Ground-state bootstrap of a soft mode with three components

On the whole of ℝ³, with ħ = 1, H = ½(p_x² + p_y² + p_z²) + V and
  V = 0.5(x² + y² + z²) + 0.1(x² + y² + z²)² − 0.25(xy + yz + xz).
Bound the ground energy E₀ on both sides.

Bounds, including derived ones, are rounded outwards (lower ones down, upper ones up). Widths, growth factors and percentages come from the printed numbers, and keep two significant digits.

Expanded, V = 0.1x⁴ + 0.2x²y² + 0.2x²z² + 0.1y⁴ + 0.2y²z² + 0.1z⁴ + 0.5x² − 0.25xy − 0.25xz + 0.5y² − 0.25yz + 0.5z². The ground state is invariant under (x, y, z) → (−x, −y, −z), (y, z) → (z, y) and (x, y) → (y, x). The partial derivatives of V are
  V_x = 0.4x³ + 0.4xy² + 0.4xz² + x − 0.25y − 0.25z
  V_y = 0.4x²y + 0.4y³ + 0.4yz² − 0.25x + y − 0.25z
  V_z = 0.4x²z + 0.4y²z + 0.4z³ − 0.25x − 0.25y + z
Stationarity, ⟨[H, O]⟩ = 0, gives
  O = xp_x: ⟨p_x²⟩ = 0.4⟨x⁴⟩ + 0.4⟨x²y²⟩ + 0.4⟨x²z²⟩ + ⟨x²⟩ − 0.25⟨xy⟩ − 0.25⟨xz⟩
So E₀ = ⟨ε⟩, with ε = 0.3x⁴ + 0.6x²y² + 0.6x²z² + 0.3y⁴ + 0.6y²z² + 0.3z⁴ + x² − 0.5xy − 0.5xz + y² − 0.5yz + z².

Every state has ⟨O†O⟩ ≥ 0, and the ground state also has ⟨O†[H, O]⟩ ≥ 0, as O cannot lower its energy. For O = ∂_x + W, with a polynomial W, these are ⟨P⟩ ≥ 0 and ⟨N⟩ ≥ 0, where
  P = xV_x + W² − W_x, N = ½V_xx − 2WV_x + 0.5|∇W|², and likewise in the other variables.

From below:
  O = ∂_x + 1.2x − 0.1y − 0.1z: P₁ = 0.4x⁴ + 0.4x²y² + 0.4x²z² + 2.44x² − 0.49xy − 0.49xz + 0.01y² + 0.02yz + 0.01z² − 1.2
  O = ∂_y − 0.1x + 1.2y − 0.1z: P₂ = 0.4x²y² + 0.4y⁴ + 0.4y²z² + 0.01x² − 0.49xy + 0.02xz + 2.44y² − 0.49yz + 0.01z² − 1.2
  O = ∂_z − 0.1x − 0.1y + 1.2z: P₃ = 0.4x²z² + 0.4y²z² + 0.4z⁴ + 0.01x² + 0.02xy − 0.49xz + 0.01y² − 0.49yz + 2.44z² − 1.2
  ε − 0.5P₁ − 0.5P₂ − 0.5P₃ = 0.1x⁴ + 0.2x²y² + 0.2x²z² + 0.1y⁴ + 0.2y²z² + 0.1z⁴ − 0.23x² − 0.02xy − 0.02xz − 0.23y² − 0.02yz − 0.23z² + 1.8
This equals 1.64 + vᵀGv, where the positive pivots of G's Gaussian elimination show that it is a sum of squares:
  v = (z², yz, y², xz, xy, x², 1), G = [0.1, 0, 0.08, 0, 0.01, 0.08, −0.115; 0, 0.04, 0, −0.01, −0.01, 0.01, −0.01; 0.08, 0, 0.1, 0.01, 0, 0.08, −0.115; 0, −0.01, 0.01, 0.04, −0.01, 0, −0.01; 0.01, −0.01, 0, −0.01, 0.04, 0, −0.01; 0.08, 0.01, 0.08, 0, 0, 0.1, −0.115; −0.115, −0.01, −0.115, −0.01, −0.01, −0.115, 0.16], pivots ≈ 0.10, 0.040, 0.036, 0.035, 0.032, 0.026, 0.0026
Hence E₀ ≥ 1.64.

From above:
  O = ∂_x + 1.4x: N₄ = −1.12x⁴ − 1.12x²y² − 1.12x²z² − 2.2x² + 0.7xy + 0.7xz + 0.2y² + 0.2z² + 1.48
  O = ∂_y + 1.4y: N₅ = −1.12x²y² − 1.12y⁴ − 1.12y²z² + 0.2x² + 0.7xy − 2.2y² + 0.7yz + 0.2z² + 1.48
  O = ∂_z + 1.4z: N₆ = −1.12x²z² − 1.12y²z² − 1.12z⁴ + 0.2x² + 0.7xz + 0.2y² + 0.7yz − 2.2z² + 1.48
  −ε − 0.36N₄ − 0.36N₅ − 0.36N₆ = 0.1032x⁴ + 0.2064x²y² + 0.2064x²z² + 0.1032y⁴ + 0.2064y²z² + 0.1032z⁴ − 0.352x² − 0.004xy − 0.004xz − 0.352y² − 0.004yz − 0.352z² − 1.5984
This equals −1.91 + vᵀGv:
  v = (z², yz, y², xz, xy, x², 1), G = [0.1032, 0, 0.1, 0, 0.002, 0.1, −0.176; 0, 0.0064, 0, −0.002, −0.002, 0.002, −0.002; 0.1, 0, 0.1032, 0.002, 0, 0.1, −0.176; 0, −0.002, 0.002, 0.0064, −0.002, 0, −0.002; 0.002, −0.002, 0, −0.002, 0.0064, 0, −0.002; 0.1, 0.002, 0.1, 0, 0, 0.1032, −0.176; −0.176, −0.002, −0.176, −0.002, −0.002, −0.176, 0.3116], pivots ≈ 0.10, 0.0064, 0.0063, 0.0051, 0.0044, 0.0041, 0.0042
Hence E₀ ≤ 1.91.

Give weight 1 to x, y and z and weight 2 to each momentum. Both conditions, for all O up to a total weight, and stationarity, for products of two such O, form a semidefinite program in the moments. Its least and greatest ⟨H⟩ bound E₀, and its duals are checked exactly. The width between the bounds is relative to the zero-point energy, E₀ − min V ≈ 1.76.

constraints | free moments | lower | upper | width | seconds
⟨V⟩ with position moments only | 6 | −0.0001 | none | — | 0.02
weight 2, without ⟨O†[H, O]⟩ ≥ 0 | 6 | 1.666 | none | — | 0.03
weight 2 (13 operators) | 6 | 1.666 | 1.89 | 0.13 | 0.05
weight 3 (32 operators) | 15 | 1.75883 | 1.7650 | 0.0035 | 0.1
weight 4 (71 operators) | 29 | 1.75909868 | 1.759120 | 1.2×10⁻⁵ | 0.6
weight 5 (140 operators) | 54 | 1.75909911 | 1.75909912 | 5.7×10⁻⁹ | 3

Trial states give E₀ ≤ 1.772 (Hartree product) and E₀ ≤ 1.75909912 (24 oscillator states a variable). The bootstrap's upper bound passes the first at weight 3.

With constraints left out at weight 3, each bound's distance from the opposite end of the best interval, [1.75909911, 1.75909912], grows by the factor in brackets:

restriction | lower | upper
momenta appear in no product | 1.7575 (×5.9) | 1.89 (×22)
no O above weight 2 mixes variables | 1.7535 (×21) | 1.776 (×2.9)
no O above weight 2 mixes three variables | 1.75882 (×1.0) | 1.7650 (×1.0)
⟨O†O⟩ only without momenta | 0.99 (×2900) | 1.89 (×22)
⟨O†[H, O]⟩ ≥ 0 only to weight 2, stationarity kept | 1.666 (×350) | 1.89 (×22)

The same constraints bound other means. The further columns are uncertified.

mean of | certified at weight 3 | a loose optimum at weight 2, without ⟨O†[H, O]⟩ ≥ 0 | Hartree product state
x² | [0.3827, 0.3857] | 0.42 | 0.38
xy | [0.0278, 0.0301] | 0.041 | 0 within 10⁻⁴
x⁴ | [0.427, 0.439] | 0.32 | 0.42
p_x² | [0.6580, 0.6612] | 0.61 | 0.66

O = x + 0.95y + 0.95z − 0.02x³ − 0.03x²y − 0.03x²z − 0.04xy² − 0.04xz² has zero mean, ⟨O[H, O]⟩ ≤ 1.3245 and ⟨O²⟩ ≥ 1.1594, so E₁ − E₀ ≤ 1.143 (diagonalization gives 1.125). A Gaussian with variances 0.38, 0.38 and 0.38 gives E₀ ≤ 1.7735, above the best upper bound by 0.82% of the zero-point energy. The harmonic approximation min V + ½Σω, with min V ≈ 0 and ω ≈ 0.71, 1.12, 1.12, gives 1.475, which is provably too low.